Spectral gap of a quantum graph with 13 vertices and 15 wires

The wires are AB, AD, AE, BC, BE, BH, CD, CF, DJ, EK, FG, FH, GI, GL, HM of length 1. The Hamiltonian is −d²/dx², with ψ continuous and outgoing slopes that add up to zero at each vertex, so λ₁ = 0. Bound the gap λ₂. How far does it fall when a wire is cut at its midpoint?

Bounds are rounded outwards (lower ones down, upper ones up). Percentages and ratios come from the printed bounds.

Cutting DJ, EK, FG, GI, GL or HM disconnects the graph, so rearrangement compares it only with an interval of the same length 15 (Nicaise): λ₂ ≥ π²/225 ≥ 0.0438.

From above, take ψ linear on each wire, with A = −5, B = −3, C = −1, D = −4, E = −5, F = 4, G = 11, H = 0, I = 12, J = −5, K = −6, L = 12, M = 0.

wire | ℓ | ∫ψ′² | ∫ψ | ∫ψ²
AB | 1 | 4 | −4 | 49/3
AD | 1 | 1 | −9/2 | 61/3
AE | 1 | 0 | −5 | 25
BC | 1 | 4 | −2 | 13/3
BE | 1 | 4 | −4 | 49/3
BH | 1 | 9 | −3/2 | 3
CD | 1 | 9 | −5/2 | 7
CF | 1 | 25 | 3/2 | 13/3
DJ | 1 | 1 | −9/2 | 61/3
EK | 1 | 1 | −11/2 | 91/3
FG | 1 | 49 | 15/2 | 181/3
FH | 1 | 16 | 2 | 16/3
GI | 1 | 1 | 23/2 | 397/3
GL | 1 | 1 | 23/2 | 397/3
HM | 1 | 0 | 0 | 0
all | 15 | 125 | 1/2 | 1433/3

With its mean removed, λ₂ ≤ 125/(1433/3 − (1/2)²/15) = 2500/9553 ≤ 0.2617.

On all such functions, ∫ψ′² − 0.24∫ψ² has the diagonal (2.76, 3.68, 2.76, 2.76, 2.76, 2.76, 2.76, 2.76, 0.92, 0.92, 0.92, 0.92, 0.92) and the off-diagonals −1.04 for ℓ = 1. Of its pivots 2.76, 3.29, 2.43, 1.76, 1.32, 2.04, 2.23, 0.740, 0.273, −1.58, 1.10, 0.054, 0.627, one is negative, so these functions' gap exceeds 0.24. The rest of a general ψ vanishes at the vertices, adds its energy without a cross term, and costs at least π². By Cauchy–Schwarz, 1/λ₂ ≤ 1/0.24 + 1/π², so λ₂ ≥ 0.2343. Dividing the wires into equal elements, the same two arguments give:

length | nodes | lower | upper | width/upper | time
1 | 13 | 0.2509 | 0.2576 | 2.6% | 2 ms
1/2 | 28 | 0.2519 | 0.2536 | 0.67% | 2 ms
1/4 | 58 | 0.25212 | 0.25253 | 0.16% | 5 ms
1/8 | 118 | 0.25217 | 0.25228 | 0.044% | 10 ms

On a wire of length ℓ, a solution of energy k² is fixed by its end values, which allows an exact count. The number of levels below k² is Σ⌊kℓ/π⌋ plus the number of negative Gaussian pivots of the vertex matrix with diagonal Σ cot kℓ and off-diagonals −1/sin kℓ.

Here every kℓ is below π, so only the pivots count.

k | pivots, A to M | count
0.50218 | 5.46, 6.49, 4.80, 3.45, 2.50, 3.97, 4.38, 1.13, 0.347, −8.10, 1.95, 0.0018, 0.043 | 1
0.50219 | 5.46, 6.49, 4.80, 3.45, 2.50, 3.97, 4.38, 1.13, 0.347, −8.11, 1.95, 0.0017, −0.0016 | 2

The count alone gives 0.252184 ≤ λ₂ ≤ 0.252195, and its lower bound is 5.8 times the first one.

A cut only removes a constraint, so it cannot raise λ₂. The same count is repeated for each wire that lies on a loop.

cut | trial ψ at its vertices | new λ₂ ≥ | new λ₂ ≤ | change of midpoint
CF | −1, 4 | 0.13077 | 0.13078 | −48%
FH | 4, 0 | 0.16523 | 0.16524 | −34%
BH | −3, 0 | 0.15426 | 0.15427 | −39%
CD | −1, −4 | 0.18833 | 0.18834 | −25%
AB | −5, −3 | 0.23811 | 0.23812 | −5.6%
BC | −3, −1 | 0.23152 | 0.23153 | −8.2%
BE | −3, −5 | 0.21641 | 0.21642 | −14%
AD | −5, −4 | 0.24286 | 0.24287 | −3.7%
AE | −5, −5 | 0.24947 | 0.24948 | −1.1%

Among these, the largest fall is 48%, for CF.